Ising chain, with J₁, J₂, J₄, K and h

An infinite chain has spins σ = ±1. The energy is the sum over i of w = J₁σᵢ₋₁σᵢ + J₂σᵢ₋₂σᵢ + J₄σᵢ₋₄σᵢ + Kσᵢ₋₄σᵢ₋₂σᵢ − hσᵢ. Bound the least energy per site, E₀, over all sequences, for (J₁, J₂, J₄, K, h) = (−7, 3, 8, −2, 7), (2, 2, −1, −1, 3) and (2, 2, −2, 1, 7).

A sequence is a walk v → v′ on 16 states, the last four symbols, and w(x) is the cost of appending x. For any function u, u(v′) − u(v) telescopes, so E₀ ≥ min [w + u(v′) − u(v)] over all steps. Any cycle's mean cost is an upper bound, and the best u reaches the minimum mean cycle.

For (−7, 3, 8, −2, 7), no step is cheaper than appending + to −+−+, so E₀ ≥ −7 − 3 − 8 − 2 − 7 = −27. Let fₖ(v) = min [w + fₖ₋₁(v′)], with f₀ = 0, be the least cost of k steps from v.

v | w(+) | w(−) | f₁ | f₂ | f₃ | f₄ | f₅ | f₆ | f₇
++++ | −5 | 5 | −5 | −10 | −15 | −20 | −31 | −58 | −75
+++− | 9 | −9 | −9 | −16 | −23 | −36 | −63 | −80 | −97
++−+ | −7 | 7 | −7 | −12 | −29 | −34 | −39 | −56 | −61
++−− | 7 | −7 | −7 | −14 | −27 | −54 | −71 | −88 | −93
+−++ | −5 | 5 | −5 | −22 | −27 | −32 | −37 | −46 | −63
+−+− | 9 | −9 | −9 | −22 | −29 | −46 | −63 | −68 | −77
+−−+ | −7 | 7 | −7 | −24 | −41 | −46 | −51 | −56 | −61
+−−− | 7 | −7 | −7 | −20 | −47 | −64 | −81 | −86 | −91
−+++ | −17 | 17 | −17 | −22 | −27 | −32 | −37 | −48 | −75
−++− | −3 | 3 | −3 | −10 | −15 | −32 | −51 | −68 | −85
−+−+ | −27 | 27 | −27 | −32 | −49 | −54 | −59 | −64 | −73
−+−− | −13 | 13 | −13 | −20 | −37 | −54 | −59 | −68 | −73
−−++ | −17 | 17 | −17 | −34 | −39 | −44 | −49 | −54 | −65
−−+− | −3 | 3 | −3 | −30 | −35 | −52 | −57 | −62 | −67
−−−+ | −27 | 27 | −27 | −44 | −61 | −66 | −71 | −76 | −81
−−−− | −13 | 13 | −13 | −40 | −57 | −74 | −79 | −84 | −89

Cutting the walk into free pieces of k steps gives E₀ ≥ min fₖ/k = −27, −22, −61/3, −37/2, −81/5, −44/3, −97/7. Karp's algorithm finds the cycle (++++−−−−), which gives E₀ ≤ −23/2, leaving gaps of 53%, 36%, 30%, 24%, 16%, 11%, 8.0%. Gaps are relative to the full range of the energy per site, from the minimum to the maximum mean cycle, 59/2. Take u = min [fₖ + (23/2)k] over k = 0 to 7. Then no excess Δ = w + u(v′) − u(v) + 23/2 is negative:

v | u | Δ(+) | Δ(−)
++++ | 0 | 13/2 | 0
+++− | −33/2 | 37 | 0
++−+ | 0 | 9/2 | 13
++−− | −19 | 31 | 0
+−++ | 0 | 1 | 12
+−+− | −11/2 | 21/2 | 0
+−−+ | −13/2 | 0 | 18
+−−− | −47/2 | 31/2 | 0
−+++ | −11/2 | 0 | 35/2
−++− | −9/2 | 13 | 0
−+−+ | −31/2 | 0 | 97/2
−+−− | −8 | 0 | 9
−−++ | −11 | 0 | 35
−−+− | −7 | 0 | 27/2
−−−+ | −53/2 | 0 | 58
−−−− | −28 | 0 | 49/2

Δ vanishes along −−−− → −−−+ → −−++ → −+++ → ++++ → +++− → ++−− → +−−− → −−−−, which repeats (++++−−−−), so E₀ = (J₁ − 2J₄)/2 = −23/2. No other cycle ties. A cheapest fault, …(++++−−−−) +++++−−−− (++++−−−−)…, pays 13/2 on ++++ → ++++. Now vary J₂ alone. As E₀ is concave, certificates at the crossings and limits (not shown) prove the whole table.

a ground state | E₀ | range
(+) | J₂ − 8 | J₂ ≤ −7/2
(++++−−−−) | −23/2 | −7/2 ≤ J₂ ≤ 37/2
(++++−−) | (−16 − J₂)/3 | 37/2 ≤ J₂ ≤ 20
(++−−) | 8 − J₂ | J₂ ≥ 20

For (2, 2, −1, −1, 3), no step is cheaper than appending + to ++−−, so E₀ ≥ −2 − 2 − 1 + 1 − 3 = −7.

v | w(+) | w(−) | f₁ | f₂ | f₃ | f₄
++++ | −1 | 1 | −1 | −4 | −7 | −8
+++− | −5 | 5 | −5 | −8 | −9 | −12
++−+ | −3 | 3 | −3 | −4 | −7 | −12
++−− | −7 | 7 | −7 | −10 | −13 | −14
+−++ | −1 | 1 | −1 | −4 | −9 | −12
+−+− | −5 | 5 | −5 | −8 | −9 | −12
+−−+ | −3 | 3 | −3 | −6 | −7 | −12
+−−− | −7 | 7 | −7 | −10 | −13 | −14
−+++ | 3 | −3 | −3 | −8 | −11 | −12
−++− | −1 | 1 | −1 | −6 | −9 | −12
−+−+ | −3 | 3 | −3 | −4 | −7 | −12
−+−− | −7 | 7 | −7 | −10 | −13 | −14
−−++ | 3 | −3 | −3 | −4 | −9 | −12
−−+− | −1 | 1 | −1 | −6 | −9 | −12
−−−+ | −3 | 3 | −3 | −6 | −7 | −12
−−−− | −7 | 7 | −7 | −10 | −13 | −14

So E₀ ≥ min fₖ/k = −7, −5, −13/3, −7/2. Karp's algorithm finds the cycle (+++−), which gives E₀ ≤ −3, leaving gaps of 40%, 20%, 13%, 5.0%. Gaps are relative to the full range, 10. Take u = min [fₖ + 3k] over k = 0 to 4. Then no excess Δ = w + u(v′) − u(v) + 3 is negative:

v | u | Δ(+) | Δ(−)
++++ | 0 | 2 | 2
+++− | −2 | 0 | 6
++−+ | 0 | 0 | 4
++−− | −4 | 0 | 10
+−++ | 0 | 0 | 4
+−+− | −2 | 0 | 6
+−−+ | 0 | 0 | 6
+−−− | −4 | 0 | 10
−+++ | −2 | 8 | 0
−++− | 0 | 2 | 0
−+−+ | 0 | 0 | 4
−+−− | −4 | 0 | 10
−−++ | 0 | 4 | 0
−−+− | 0 | 2 | 0
−−−+ | 0 | 0 | 6
−−−− | −4 | 0 | 10

Δ vanishes along +++− → ++−+ → +−++ → −+++ → +++−, which repeats (+++−), so E₀ = (2J₄ + K − h)/2 = −3. The only other such cycle, (++−−), shares no state with it, so there is no residual entropy. Now vary J₄ alone.

a ground state | E₀ | range
(+++−) | J₄ − 2 | J₄ ≤ 0
(+++−+−) | (J₄ − 6)/3 | 0 ≤ J₄ ≤ 3/7
(++−+−) | (−8 − 3J₄)/5 | 3/7 ≤ J₄ ≤ 3/2
(++−+−−+−) | −1 − J₄ | J₄ ≥ 3/2

For (2, 2, −2, 1, 7), no step is cheaper than appending + to ++−−, so E₀ ≥ −2 − 2 − 2 − 1 − 7 = −14.

v | w(+) | w(−) | f₁ | f₂ | f₃ | f₄
++++ | −4 | 4 | −4 | −8 | −14 | −18
+++− | −8 | 8 | −8 | −18 | −22 | −24
++−+ | −10 | 10 | −10 | −14 | −16 | −22
++−− | −14 | 14 | −14 | −24 | −26 | −28
+−++ | −4 | 4 | −4 | −6 | −12 | −20
+−+− | −8 | 8 | −8 | −12 | −16 | −18
+−−+ | −10 | 10 | −10 | −12 | −14 | −24
+−−− | −14 | 14 | −14 | −18 | −20 | −22
−+++ | −2 | 2 | −2 | −6 | −16 | −20
−++− | −6 | 6 | −6 | −16 | −20 | −22
−+−+ | −4 | 4 | −4 | −8 | −10 | −16
−+−− | −8 | 8 | −8 | −18 | −20 | −22
−−++ | −2 | 2 | −2 | −4 | −14 | −18
−−+− | −6 | 6 | −6 | −10 | −14 | −16
−−−+ | −4 | 4 | −4 | −6 | −8 | −18
−−−− | −8 | 8 | −8 | −12 | −14 | −16

So E₀ ≥ min fₖ/k = −14, −12, −26/3, −7. Karp's algorithm finds the cycle (+++−), which gives E₀ ≤ −5, leaving gaps of 69%, 54%, 28%, 15%. Gaps are relative to the full range, 13. Take u = min [fₖ + 5k] over k = 0 to 4. Then no excess Δ = w + u(v′) − u(v) + 5 is negative:

v | u | Δ(+) | Δ(−)
++++ | 0 | 1 | 1
+++− | −8 | 0 | 7
++−+ | −5 | 0 | 17
++−− | −14 | 0 | 24
+−++ | 0 | 0 | 3
+−+− | −3 | 0 | 8
+−−+ | −5 | 0 | 19
+−−− | −9 | 0 | 25
−+++ | −1 | 4 | 0
−++− | −6 | 0 | 3
−+−+ | 0 | 1 | 6
−+−− | −8 | 0 | 12
−−++ | 0 | 2 | 1
−−+− | −1 | 0 | 4
−−−+ | 0 | 1 | 8
−−−− | −3 | 0 | 13

Δ vanishes along +++− → ++−+ → +−++ → −+++ → +++−, which repeats (+++−), so E₀ = (2J₄ + K − h)/2 = −5. No other cycle ties. A cheapest fault, …(+++−) ++−+++− (+++−)…, pays 3 on +−++ → −++−. Now vary h ≥ 0 alone.

a ground state | E₀ | range
(++−−) | −4 | 0 ≤ h ≤ 5
(+++−) | (−3 − h)/2 | 5 ≤ h ≤ 9
(+) | 3 − h | h ≥ 9